SU(2) electrons at fillings 1/2, 9/10 and 5/3 of the n = 1 Landau level, with Rytova–Keldysh screening

Electrons with two degenerate flavours on the infinite plane are confined to the n = 1 Landau level, with ν particles per flux quantum. Lengths are in magnetic lengths ℓ, and energies in e²/ℓ. The sheet is polarizable, with screening length 4. The pair potential is v(r) = ∫₀^∞ exp(−z) dz/√(r² + 16z²), with transform v̂(k) = 2π/(k(1 + 4k)). The level's form factor is F = 1 − (1/2)x, with x = k². We bound ε, the least interaction energy per particle less the uniform mean field, over all flavour states, in this projected model.

Bounds are rounded outwards: lower ones and their terms down, and upper ones (the trial states' energies) up. Gaps and percentages come from the printed numbers.

The guiding centres Rⱼ have a structure factor s = ⟨|Σⱼ exp(ik·Rⱼ)|²⟩/N ≥ 0, averaged over angles and without the mean density's peak. Write x = k² and [f] = ∫s f exp(−x/2) dx. A particle has on average aₘ = 2ν − 2(−1)ᵐ + [Lₘ] ≥ 0 partners of relative angular momentum m, with Laguerre's Lₘ(x). Swapping a pair's flavours gives −(−1)ᵐ, so the SU(2) generators' structure factor, also nonnegative, has moments [Lₘ]′ = 3 − (3/2)aₘ for even m and −3 + (1/2)aₘ for odd m. Pairs of holes can't be negative in number either, so aₘ ≥ 12 − 12/ν for odd m and 4 − 4/ν for even m. With U = (1 − (1/2)x)² v̂/(4π), ε = ε₀ + [U]/2, where ε₀ = −½∫U exp(−x/2) dx = −0.1666382, rounded down. Since s ≥ 0, any W ≤ U has [W] ≤ [U], and any Y ≥ 0 has [Y] ≥ 0. A certificate is a W whose moment the constraints bound from below. Interval arithmetic proves each inequality for all x > 0.

ν = 1/2.
W = 0.0084L₀ + 0.008L₂ + 0.0016L₃ = 0.018 − 0.0208x + 0.0128x²/2 − 0.0016x³/6 ≤ U

x | 0.5 | 1 | 2.1 | 4 | 7 | 9.9 | 15
U | 0.1039 | 0.0250 | 0.0001 | 0.0278 | 0.1020 | 0.1825 | 0.3307
W | 0.0092 | 0.0033 | 0.0001 | 0.0201 | 0.0945 | 0.1806 | 0.2460

So [W] = 0.0296 − 0.036ν + 0.0084a₀ + 0.008a₂ + 0.0016a₃, and ε ≥ −0.16664 + 0.00580 = −0.16084.

ν = 9/10.
W = 0.003984L₀ + 0.004021L₂ + 0.00005L₅ = 0.008055 − 0.008292x + 0.004521x²/2 − 0.0005x³/6 + 0.00025x⁴/24 − 0.00005x⁵/120 ≤ U

x | 0.5 | 1 | 1.4 | 2 | 4 | 7.5 | 10 | 16.7
U | 0.1039 | 0.0250 | 0.0066 | 0 | 0.0278 | 0.1155 | 0.1853 | 0.3810
W | 0.0045 | 0.0020 | 0.0007 | −3×10⁻⁷ | 0.0080 | 0.0609 | 0.1304 | 0.3809

So [W] = 0.01591 − 0.01611ν + 0.003984a₀ + 0.004021a₂ + 0.00005a₅, and ε ≥ −0.166639 + 0.000705 = −0.165934.

ν = 5/3.
W = 0.00885L₀ + 0.0085L₂ + 0.002L₃ = 0.01935 − 0.023x + 0.0145x²/2 − 0.002x³/6 ≤ U
Y = 0.0001L₀ ≥ 0

x | 0.5 | 1 | 2.1 | 4 | 8.6 | 15
U | 0.1039 | 0.0250 | 0.0001 | 0.0278 | 0.1459 | 0.3307
W | 0.0096 | 0.0033 | −0.0001 | 0.0220 | 0.1457 | 0.1806
Y | 0.0001 | 0.0001 | 0.0001 | 0.0001 | 0.0001 | 0.0001

So [W] − [Y]′ = 0.0035 + 0.009(a₀ − 8/5) + 0.0085(a₂ − 8/5) + 0.002(a₃ − 24/5), and ε ≥ −0.166639 + 0.001750 = −0.164889.

Upper bounds come from Hartree–Fock states with full flavours and one partly filled. Uniform occupation f of a flavour gives its particles fε₀.

State | ν = 1/2 | ν = 9/10 | ν = 5/3
uniform occupation | −0.0833 | −0.14997 | −0.14441
stripes | −0.1475 (period 5.2) | −0.16029 (period 7.4) | −0.16119 (period 5.3)
triangular Wigner crystal | −0.1482 | −0.16242 (of holes) | −0.16250 (of holes)
triangular crystal of 2-particle bubbles | −0.1501 | −0.15807 (of holes) | −0.16225 (of holes)
triangular crystal of 3-particle bubbles | −0.1488 | – | −0.16039 (of holes)

Optimized lower bounds follow, first from the pair constraints up to a given m, and last with one group of them left out.

Constraints | ν = 1/2 | ν = 9/10 | ν = 5/3 | Time
s ≥ 0 alone | −0.1667 | −0.16664 | −0.16664 | –
m ≤ 1 | −0.1667 | −0.16664 | −0.16664 | 0.05 s
m ≤ 3 | −0.1608 | −0.16628 | −0.16484 | 0.09 s
m ≤ 5 | −0.1608 | −0.16594 | −0.16480 | 0.08 s
m ≤ 7 | −0.1608 | −0.16594 | −0.16479 | 0.1 s
m ≤ 11 | −0.1608 | −0.16593 | −0.16478 | 0.1 s
m ≤ 15 | −0.1608 | −0.16593 | −0.16477 | 0.2 s
m ≤ 19 | −0.1608 | −0.16593 | −0.16477 | 0.2 s
m ≤ 19 without aₘ ≥ 0 | −0.1667 | −0.16664 | −0.16477 | –
m ≤ 19 without the flavour channel | −0.1608 | −0.16593 | −0.16477 | –
m ≤ 19 without hole pairs | – | – | −0.16664 | –

With gaps relative to the best trial energy:
At ν = 1/2, −0.1608 ≤ ε ≤ −0.1501 (7.1%); at maximal polarization, the pair constraints of the one partly filled flavour give ε ≥ −0.1607.
At ν = 9/10, −0.16593 ≤ ε ≤ −0.16242 (2.2%); at maximal polarization, the pair constraints of the one partly filled flavour give ε ≥ −0.16279.
At ν = 5/3, −0.16477 ≤ ε ≤ −0.16250 (1.4%); at maximal polarization, the pair constraints of the one partly filled flavour give ε ≥ −0.16476.

The first amplitudes at the relaxations' optima are uncertified, and 0 means under 0.0005.

m | 0 | 1 | 2 | 3 | 4 | 5 | 6 | 7
pseudopotential Vₘ | 0.290 | 0.248 | 0.232 | 0.205 | 0.186 | 0.172 | 0.162 | 0.153
ν = 1/2: aₘ with pair constraints | 0 | 1.40 | 0 | 0 | 0.17 | 5.50 | 0 | 1.09
in the best trial state | 0 | 1.45 | 0 | 1.64 | 0 | 2.28 | 0 | 2.47
ν = 9/10: aₘ with pair constraints | 0 | 3.55 | 0 | 2.24 | 3.17 | 0 | 1.31 | 5.66
in the best trial state | 0 | 3.56 | 0 | 3.56 | 0 | 3.56 | 0 | 3.56
ν = 5/3: aₘ with pair constraints | 1.60 | 4.85 | 1.60 | 4.80 | 1.60 | 5.34 | 2.34 | 4.80